Boundary terms in a cluster bound for the Hubbard model with correlated hopping on a chain with triangles, four-rings, pentagons and four sites per cell at n = 1

Spin-½ electrons move on an infinite one-dimensional lattice with sites A, B, C and D in each cell. Each cell's bonds, with the far end's cell offset in brackets, are of four types:
  α: A–B, B–D
  β: A–D
  γ: C–D, A–C(1)
  δ: B–A(1), D–B(1)
Coordination numbers are 4 for A, B and D, and 2 for C.

  H = Σ_bonds [−t T_ij + κ(X_ij + X_ji)] + Σ_sites U d_i,

with T_ij = Σ_σ (c†_iσ c_jσ + h.c.), n_i = n_i↑ + n_i↓, d_i = n_i↑ n_i↓ and X_ij = Σ_σ (c†_iσ c_jσ + h.c.) n_i,−σ. Here t = 1, κ = 0.8 and U = 6. There is n = 1 electron per site, and e is the ground-state energy per site.

Take the cluster A0 B0 D0 A1 B1 C1, with sites numbered 1 to 6 in that order. Sites are named by position, so B1 is site B of cell 1. Which equalities between the means of equivalent operators raise its lower bound on e most, once the weights of H's own terms are optimized?

Bounds are rounded outwards (lower ones down, upper ones up). Gaps and percentages come from the printed numbers.

Averaging a ground state over the lattice's symmetries keeps its energy and gives equivalent terms equal means. The equivalent sites are A ~ D. So if a cluster operator h has the same total coefficient, for each type of term, as one cell of H − μ Σ n_i, then 4e − 4μ = ⟨h⟩, which is at least the lowest level λ of h over all sectors of particle number and Sᶻ. Each bound has its own best μ, and a cluster's means refer to a mixture of the lowest states of h with the right density. The cluster has the bonds α 12 23 45, β 13, γ 16, δ 24 35. Equal weights give
  h = −(2/3)(T_12 + T_23 + T_45) − (T_13 + T_24 + T_35) − 2 T_16 + 4(d_1 + d_3 + d_4) + 3(d_2 + d_5) + 6 d_6 + (8/15)(X_12 + X_21 + X_23 + X_32 + X_45 + X_54) + 0.8(X_13 + X_24 + X_31 + X_35 + X_42 + X_53) + 1.6(X_16 + X_61) − μ[(2/3)(n_1 + n_3 + n_4) + 0.5(n_2 + n_5) + n_6],
and e ≥ −0.06174 at μ ≈ 3.53. The largest sector has 400 states. Some of the means that should agree are (uncertified)
  T_12 0.063, T_23 0.066, T_45 0.082;
  X_24 0.226, X_53 0.241.
The optimized weights, at μ = 3.62, round to
  h = −0.97 T_12 − 1.12 T_23 + 0.09 T_45 − T_13 − 2 T_16 − 0.88 T_24 − 1.12 T_35 + 0.79 X_12 + 0.97 X_32 − 0.16 X_45 + 0.8 X_21 + 0.97 X_23 − 0.17 X_54 + 0.8 X_13 + 0.8 X_31 + 1.6 X_61 + 1.6 X_16 + 0.75 X_24 + 0.85 X_53 + 0.96 X_35 + 0.64 X_42 + 5.75 d_1 + 4.55 d_3 + 1.7 d_4 + 4.11 d_2 + 1.89 d_5 + 6 d_6 − 3.58 n_1 − 2.91 n_3 − 0.75 n_4 − 2.82 n_2 − 0.8 n_5 − 3.62 n_6.
With 0, 1, 2, … electrons the lowest levels are about 0.00, −6.15, −10.42, −12.97, −14.23, −14.718, −14.719, −14.719, −14.12, −12.89, −11.33, −8.72, −4.96. The proved minimum gives e ≥ [−14.71944 + 3.62 × 4]/4 = −0.05986. A separate certificate, not shown, has less rounded coefficients, and its own minimum over all particle numbers gives −0.05969.

Upper bounds come from trial states. Uncorrelated sites, filled at random so as to minimize just the on-site terms, have energy 0. A Hartree–Fock state (local spins up to 0.50, hardly any net spin) gives e ≤ −0.01943. Matrix-product states of bond dimension 16, 40 and 100 give e ≤ −0.02243, −0.02418 and −0.02461. A gap is the distance from a lower bound to −0.02461, relative to the energy 0.02461 gained over the uncorrelated sites.

If operators F and G are equivalent in the lattice, a multiple of F − G may be added to h, and the best one forces ⟨F⟩ = ⟨G⟩. We write S_i for the spin at i and S_ij = ½ c†_i σ c_j + h.c. (σ being the Pauli matrices). For the five types of operator whose means disagree most, among simple ones on up to three orbitals, imposing just the most violated relation gives
  n_5 S_2·S_6 − n_2 S_5·S_6, with mean 0.088: e ≥ −0.05945;
  S_2·S_6 − S_5·S_6, with mean 0.088: e ≥ −0.05945;
  n_3 S_2·S_6 − n_4 S_5·S_6, with mean 0.088: e ≥ −0.05945;
  n_4 S_2·S_6 − n_3 S_5·S_6, with mean 0.088: e ≥ −0.05945;
  n_2 S_3·S_6 − n_5 S_4·S_6, with mean 0.086: e ≥ −0.05944.
Each step below makes such trials and keeps the best, reoptimizing all coefficients. Trials within 0.00001 of the best before rounding count as tied, and the most violated of them is kept. An arrow is a translation, and ~ another symmetry.
step | F | G | their sites | ⟨F⟩, ⟨G⟩ before | both after | lower bound | its rise as a share of the starting gap
1 | n_5 S_2·S_6 | n_2 S_5·S_6 | B1 B0 C1 ~ B0 B1 C1 | 0.032, −0.056 | −0.008 | −0.05945 | 0.7%
2 | S_1·S_2 | S_4·S_5 | A0 B0 → A1 B1 | 0.006, −0.074 | −0.015 | −0.05925 | 0.6%
3 | S_5·S_36 | S_2·S_46 | B1 D0 C1 ~ B0 A1 C1 | 0.016, −0.006 | 0.006 | −0.05913 | 0.3%
4 | S_4·S_26 | S_3·S_56 | A1 B0 C1 ~ D0 B1 C1 | 0.016, −0.006 | 0.006 | −0.05900 | 0.4%
5 | X_63 | X_64 | C1 D0 ~ C1 A1 | −0.016, −0.029 | −0.022 | −0.05892 | 0.2%
6 | T_46 | T_36 | A1 C1 ~ D0 C1 | −0.018, −0.042 | −0.033 | −0.05800 | 2.6%
7 | X_62 | X_65 | C1 B0 ~ C1 B1 | −0.013, −0.031 | −0.020 | −0.05781 | 0.5%
8 | T_56 | T_26 | B1 C1 ~ B0 C1 | −0.020, −0.039 | −0.030 | −0.05742 | 1.1%
9 | n_2 S_4·S_5 | n_5 S_2·S_3 | B0 A1 B1 ~ B1 B0 D0 | −0.016, −0.038 | −0.019 | −0.05739 | 0.1%
10 | X_26 | X_56 | B0 C1 ~ B1 C1 | −0.008, −0.018 | −0.011 | −0.05653 | 2.5%
11 | X_36 | X_46 | D0 C1 ~ A1 C1 | −0.008, −0.016 | −0.012 | −0.05614 | 1.1%

At step 11 the largest mismatch, 0.011 between n_5 S_3·S_6 and n_2 S_4·S_6, would have gained 0.00001, against 0.00039 for the one kept.

Optimizing the weights of H's terms imposes 16 relations and gives −0.05969. Whole families, with P_ij = c†_i↑ c†_i↓ c_j↓ c_j↑ + h.c., Y_ij = Σ_σ (c†_iσ c_jσ + h.c.)(n_i,−σ − n_j,−σ)² and R_kij = c†_k↑ c†_k↓ (c_i↓ c_j↑ + c_j↓ c_i↑) + h.c., add to that:
family | more relations | lower bound | share of that gap closed
+ n_k S_i·S_j | 15 | −0.05921 | 1.4%
+ S_i·S_j | 5 | −0.05925 | 1.3%
+ S_k·S_ij | 15 | −0.05932 | 1.1%
+ X_ij | 6 | −0.05938 | 0.9%
+ d_k S_i·S_j | 15 | −0.05941 | 0.8%
+ d_k T_ij | 15 | −0.05954 | 0.4%
+ Y_ij | 5 | −0.05960 | 0.3%
+ n_k T_ij | 15 | −0.05960 | 0.3%
+ R_kij | 15 | −0.05962 | 0.2%
+ n_i d_j | 13 | −0.05963 | 0.2%
+ T_ij | 2 | −0.05964 | 0.1%
+ the families on up to two orbitals together | 46 | −0.05641 | 9.4%
The first eight families' largest mismatches at the optimized weights are n_5 S_2·S_6 0.032 against n_2 S_5·S_6 −0.056; S_2·S_6 0.032 against S_5·S_6 −0.056; S_5·S_36 0.018 against S_2·S_46 −0.006; X_36 −0.002 against X_46 −0.025; d_3 S_2·S_6 0.001 against d_4 S_5·S_6 −0.001; d_4 T_26 0.003 against d_3 T_56 0.00008; Y_36 −0.022 against Y_46 −0.035; n_5 T_36 −0.017 against n_2 T_46 −0.033.
The families P_ij, n_i n_j, d_i d_j and n_k n_i n_j, with 19 relations in all, gain next to nothing alone and have no row.

Result: −0.05614 ≤ e ≤ −0.02461, a gap of 128%. The lower bound comes from step 11, by a separate certificate that is not shown. The best mean-field energy found, −0.01943, is too high by 0.00518 to 0.03671.